Two qubits with antisymmetric exchange, and one mode with rotating-wave coupling

With Pauli matrices X, Y, Z and an untruncated oscillator a, in units of a's quantum,
H = 0.5Z₁ + Z₂ − 0.25(X₁Z₂ − Z₁X₂) + a†a + [(0.8X₁ − 0.8iY₁)a† + h.c.].
Bound the ground energy E from below, by sums of squares and by constraints on the ground state's moments.

Bounds are rounded outwards (lower ones down, upper ones up). Gaps and percentages come from the printed numbers, unless stated otherwise.

H is real. A Ritz state with up to 4 quanta gives E ≤ −2.19974701, which is S ≈ 0.610 below the uncoupled level at −1.590. Dropping the square A†A with A = 0.8X₁ − 0.8iY₁ + a leaves −1.28 − 0.78Z₁ + Z₂ − 0.25(X₁Z₂ − Z₁X₂), so E ≥ −3.1299, a gap of 1.5 S.

Any other squares A†A may be dropped too, if what remains acts on the qubits alone. Letting A combine a, a† and qubit operators of the same symmetry gives −2.5213, closing 65% of that gap. Further terms in A, the best pair first, with the runners-up in brackets:
Z₁a and Z₁a†: −2.2083, 99% closed (in their place, the pair with Z₁Z₂a would reach about −2.2150 and that with X₁Z₂a −2.5111).
X₁Z₂a and X₁Z₂a†: −2.19991, 99.98% closed (in their place, the pair with iY₁Z₂a would reach about −2.19991 and that with X₁a −2.19992).

Pruned and rounded, such a certificate is H = R + Σ Qᵢⱼvᵢ†vⱼ, with Q positive semidefinite and given by its lower triangle:
v = (X₁, iY₁, Z₂, Z₁Z₂, a, a†, Z₁a, Z₁a†),
Q = [0.446; −0.097, 0.446; −0.062, −0.062, 0.041; −0.062, −0.062, 0.041, 0.041; 0.26, −0.26, 0.05, 0.05, 0.387; 0.14, 0.14, −0.05, −0.05, 0, 0.113; −0.26, 0.26, 0.05, 0.05, −0.112, 0, 0.387; 0.14, 0.14, −0.05, −0.05, 0, 0.112, 0, 0.113].
Expanding reproduces H's terms with oscillators, here up to adjoints:
X₁a: 0.26 + 0.14 + 0.26 + 0.14 = 0.8
iY₁a: 0.26 + 0.14 + 0.26 + 0.14 = 0.8
a†a: 0.387 + 0.113 + 0.387 + 0.113 = 1
Z₂a: 0.05 − 0.05 + 0.05 − 0.05 = 0
Z₁Z₂a: 0.05 − 0.05 + 0.05 − 0.05 = 0
Z₁a†a: −2·0.112 + 2·0.112 = 0
What remains is R = −1.2 + Z₂ − 0.002X₁Z₂ + 0.25Z₁X₂, whose lowest eigenvalue gives E ≥ −2.233. This short version closes 96% of the first gap.

Allowing every A that is linear in the oscillator is the same as minimizing ⟨H⟩ over moments of degree 2 with all ⟨A†A⟩ ≥ 0, and gives −2.19988. An eigenstate also has ⟨[H, O]⟩ = 0, which that optimum violates. Of the most violated cases, these four gain most, with shares from unrounded bounds:
[H, X₁Z₂a] = −0.8Z₂ − 0.8Z₁Z₂ − X₁Z₂a + iY₁Z₂a + 1.6(Z₁Z₂a² − Z₁Z₂a†a) has the mean 0.020. Imposed alone, it closes 37% of what is left.
[H, X₁a] = −0.8 − 0.8Z₁ − X₁a + iY₁a + 0.5iY₁X₂a + 1.6(Z₁a² − Z₁a†a) has the mean −0.020. Imposed alone, it closes 37% of what is left.
[H, iY₁Z₂a] = −0.8Z₂ − 0.8Z₁Z₂ + 0.5Z₁a + X₁Z₂a − iY₁Z₂a − 1.6(Z₁Z₂a² + Z₁Z₂a†a) has the mean −0.021. Imposed alone, it closes 28% of what is left.
[H, iY₁a] = −0.8 − 0.8Z₁ + X₁a − iY₁a + 0.5(X₁X₂a + Z₁Z₂a) − 1.6(Z₁a² + Z₁a†a) has the mean 0.021. Imposed alone, it closes 27% of what is left.
A ground state has ⟨O†[H, O]⟩ ≥ 0 as well, since O cannot lower its energy. One case limits the fourth moment:
O = a²: ⟨1.6X₁a†²a − 1.6iY₁a†²a + 2a†²a²⟩ ≤ 0.

In the table O runs over the products whose commutator fits the degree, and ⟨Oᵢ†[H, Oⱼ]⟩ is a positive matrix. A row keeps the bound from a subset of its constraints if that came out higher.
constraints | moments | lower bound | gap/S | time
degree 2: squares | 51 | −2.19988 | 2.2e-4 | 10 ms
and [H, O] | 51 | −2.199758 | 1.8e-5 | 10 ms
and O†[H, O] | 51 | −2.1997482* | 2.0e-6 | 40 ms
degree 4: squares alone | 125 | −2.19988 | 2.2e-4 | 50 ms
and O†[H, O] for O = a² | 125 | −2.1997531 | 1.0e-5 | 30 ms
and [H, O] | 125 | −2.19974720 | 3.1e-7 | 40 ms
and O†[H, O] | 125 | −2.19974720* | 3.1e-7 | 0.2 s
*Proved, but the solver was too inaccurate to tell whether these constraints give more.
Squares of degree 4 alone gain nothing, as their quartic terms cannot cancel. The solver's residuals are bounded with the ground state's ‖aᵏψ‖ ≤ 1.6ᵏ, which follows from taking those powers for O. Maximizing ⟨H⟩ under the last row's constraints gives E ≤ −2.1997466 with no trial state.

With ⟨H⟩ held below the Ritz bound, the sixth row encloses these moments of the equal mixture of ground states:
moment | first row's optimum (uncertified) | proved
⟨Z₁⟩ | −0.043 | [−0.0437, −0.0436]
⟨Z₂⟩ | −0.994 | [−0.9944, −0.9943]
⟨X₁Z₂⟩ | 0.615 | [0.6135, 0.6136]
⟨Z₁X₂⟩ | −0.102 | [−0.1020, −0.1019]
⟨X₁a⟩ | −0.559 | [−0.5636, −0.5635]
⟨iY₁a⟩ | −0.411 | [−0.4049, −0.4048]
⟨a²⟩ | 0.118 | [0.1269, 0.1270]
⟨a†a⟩ | 0.547 | [0.5448, 0.5449]